Conserved strings in an Ising–XXZ model on a graph of five sites and six bonds

Each site has a spin ½ with Pauli matrices X, Y, Z, and a string is a product of these. Find the lowest eigenvalue E₀, and the next, of
  (a) H = −2Z₁Z₂ − Z₁Z₃ + Z₂Z₃ − 2Z₂Z₄ − Z₃Z₄ + Z₃Z₅ + 2X₂X₃ + 2Y₂Y₃
  (b) H = −4Z₁Z₂ − 4Z₁Z₃ − 4Z₂Z₃ − 4Z₂Z₄ − 4Z₃Z₄ − 4Z₃Z₅ + X₂X₃ + Y₂Y₃
  (c) H = −3Z₁Z₂ − Z₁Z₃ − 2Z₂Z₃ − 3Z₂Z₄ − Z₃Z₄ − Z₃Z₅ + 4X₂X₃ + 4Y₂Y₃

Lower bounds are rounded down. Percentages come from the rounded numbers as printed.

(a) A sum Σ aP of mutually anticommuting strings squares to Σ a², so it is at least −√(Σ a²). Splitting the terms into such groups,
  −2Z₁Z₂ + 2X₂X₃ ≥ −√(4 + 4) = −2√2
  2Y₂Y₃ − 2Z₂Z₄ ≥ −√(4 + 4) = −2√2
  −Z₁Z₃ + Z₂Z₃ − Z₃Z₄ + Z₃Z₅ ≥ −4 (term by term)
and E₀ ≥ −4 − 4√2 ≥ −9.6569.

The independent strings q₁ = Z₂Z₃, q₂ = Z₁Z₄ and q₃ = Z₁Z₂Z₃Z₅ commute with each other and with every term, so each can be set to ±1. Since Z₁Z₃ = q₁·Z₁Z₂, Z₂Z₄ = q₂·Z₁Z₂, Z₃Z₄ = q₁q₂·Z₁Z₂, Z₃Z₅ = q₃·Z₁Z₂, Y₂Y₃ = −q₁·X₂X₃, Z₂Z₃ = q₁,
  H = q₁ + (−2 − q₁ − 2q₂ − q₁q₂ + q₃)Z₁Z₂ + (2 − 2q₁)X₂X₃.
Here Z₁Z₂ and X₂X₃ anticommute. In a sector their sum is traceless, and gives a square root with either sign.

Each row is a sector. Its lowest level is the constant, if any, minus the length of each vector of coefficients.
q₁ q₂ q₃ | constant | coefficients of Z₁Z₂, X₂X₃ | lowest level
+ + + | 1 | (−5, 0) | −4
+ + − | 1 | (−7, 0) | −6
+ − + | 1 | (1, 0) | 0
+ − − | 1 | (−1, 0) | 0
− + + | −1 | (−1, 4) | −1 − √17 ≈ −5.123
− + − | −1 | (−3, 4) | −6
− − + | −1 | (1, 4) | −1 − √17 ≈ −5.123
− − − | −1 | (−1, 4) | −1 − √17 ≈ −5.123

Each choice of the q's and of the roots' signs holds two states. So E₀ = −6, with four states. The next level is −1 − √17, and the gap is 5 − √17 ≈ 0.8769. The first bound was 61% too low.

(b) Grouping the terms,
  X₂X₃ − 4Z₁Z₃ ≥ −√(1 + 16) = −√17
  Y₂Y₃ − 4Z₂Z₄ ≥ −√(1 + 16) = −√17
  −4Z₁Z₂ − 4Z₂Z₃ − 4Z₃Z₄ − 4Z₃Z₅ ≥ −16 (term by term)
and E₀ ≥ −16 − 2√17 ≥ −24.2463.

As before,
  H = −4q₁ + (−4 − 4q₁ − 4q₂ − 4q₁q₂ − 4q₃)Z₁Z₂ + (1 − q₁)X₂X₃.

q₁ q₂ q₃ | constant | coefficients of Z₁Z₂, X₂X₃ | lowest level
+ + + | −4 | (−20, 0) | −24
+ + − | −4 | (−12, 0) | −16
+ − + | −4 | (−4, 0) | −8
+ − − | −4 | (4, 0) | −8
− + + | 4 | (−4, 2) | 4 − 2√5 ≈ −0.472
− + − | 4 | (4, 2) | 4 − 2√5 ≈ −0.472
− − + | 4 | (−4, 2) | 4 − 2√5 ≈ −0.472
− − − | 4 | (4, 2) | 4 − 2√5 ≈ −0.472

Each choice of the q's and of the roots' signs holds two states. So E₀ = −24, with two states. The next level is −16, and the gap is 8. The first bound was 1.0% too low.

(c) Grouping the terms,
  −3Z₁Z₂ + 4X₂X₃ ≥ −√(9 + 16) = −5
  4Y₂Y₃ − 3Z₂Z₄ ≥ −√(16 + 9) = −5
  −Z₁Z₃ − 2Z₂Z₃ − Z₃Z₄ − Z₃Z₅ ≥ −5 (term by term)
and E₀ ≥ −15.

As before,
  H = −2q₁ + (−3 − q₁ − 3q₂ − q₁q₂ − q₃)Z₁Z₂ + (4 − 4q₁)X₂X₃.

q₁ q₂ q₃ | constant | coefficients of Z₁Z₂, X₂X₃ | lowest level
+ + + | −2 | (−9, 0) | −11
+ + − | −2 | (−7, 0) | −9
+ − + | −2 | (−1, 0) | −3
+ − − | −2 | (1, 0) | −3
− + + | 2 | (−5, 8) | 2 − √89 ≈ −7.434
− + − | 2 | (−3, 8) | 2 − √73 ≈ −6.544
− − + | 2 | (−1, 8) | 2 − √65 ≈ −6.062
− − − | 2 | (1, 8) | 2 − √65 ≈ −6.062

Each choice of the q's and of the roots' signs holds two states. So E₀ = −11, with two states. The next level is −9, and the gap is 2. The first bound was 36% too low.